Extinction rate of a population with infection and erosion

Each site of an infinite chain is empty (0) or holds a particle (1). Strings of adjacent sites change as follows:
1 → 0 at rate 1
10 → 11 and 01 → 11 at rate 1.5 each
10 → 00 and 01 → 00 at rate 2 each
Bound the gap α above the empty state: the supremum of the rates at which the mean particle number decays exponentially from every finite start.

Bounds are rounded outwards (lower ones down, upper ones up). Percentages come from the printed bounds.

Let [w] count the occurrences of a pattern w, with * for any site, and let a prime denote the expected rate of change. Empty sites can be eliminated, as in [10] = [1] − [11]. Then
[1]′ = −2[1] + [11]
[11]′ = 3[1] − 9[11] + 3[1*1] + [111]
[1*1]′ = 3[11] − 10[1*1] + [111] + 3[1**1] + 0.5[1*11] + 0.5[11*1]

Lower bounds. These equations need not close. It is enough to find a combination F, at least a multiple of the particle number, with F′ ≤ −γF in every finite configuration; then α ≥ γ.
- F = [1] has F′ = −2[1] + [11]. On the configurations 1, 11, 101, 111, 1001, 1011, 1101, 1111, −F′/F is 2.00, 1.50, 2.00, 1.33, 2.00, 1.67, 1.67, 1.25. In general −F′ − F = [01] ≥ 0, so α ≥ 1.
- F = 8[1] + [11] has F′ = −13[1] − [11] + 3[1*1] + [111]. On the configurations 1, 11, 101, 111, 1001, 1011, 1101, 1111, −F′/F is 1.63, 1.59, 1.44, 1.42, 1.63, 1.48, 1.48, 1.34. In general −F′ − 1.11F = 0.01[1] + 1.11[01] + 3[001] + 4[011] ≥ 0, so α ≥ 1.11.
- F = 8[1] + [11] + [1*1] = 8[1] + [11] + [101] + [111] has F′ = −13[1] + 2[11] − 7[1*1] + 2[111] + 3[1**1] + 0.5[1*11] + 0.5[11*1]. On the configurations 1, 11, 101, 111, 1001, 1011, 1101, 1111, −F′/F is 1.63, 1.41, 1.94, 1.48, 1.44, 1.56, 1.56, 1.41. In general −F′ − 1.2F = 0.4[01] + 2[101] + 3[0001] + 0.2[0011] + 3.5[0101] + 4[0111] + 3.3[1010] ≥ 0, so α ≥ 1.2.

Upper bounds. Ending the process once its particles span more than 3 sites only speeds the decay. The shapes 1, 11, 101, 111 then have the generator G = [[−8,3,0,0], [6,−9,0,3], [10,0,−16,3], [0,6,1,−10]]. The vector f = (8, 14, 9, 13) has −Gf = (22, 39, 25, 37) ≤ 2.85f, so α ≤ 2.85. Widths 2, 4, 6, 9, 12 with f optimized give 4.23, 2.14, 1.65, 1.483, 1.457 (the last in 4 s).

An F with F′ ≥ −γF likewise gives α ≤ γ. Linear programs over the patterns up to each length, verified in integers, give:
length | α ≥ | α ≤ | seconds
1 | 1.00 | 2.00 | 0.2
2 | 1.12 | 1.60 | 0.2
3 | 1.23 | 1.497 | 0.2
4 | 1.31 | 1.467 | 0.2
5 | 1.376 | 1.457 | 0.2
6 | 1.411 | 1.454 | 0.4
8 | 1.441 | 1.453 | 9

So 1.441 ≤ α ≤ 1.453, a width of 0.83% of the upper bound. Counts of single sites reach 69% of the upper bound.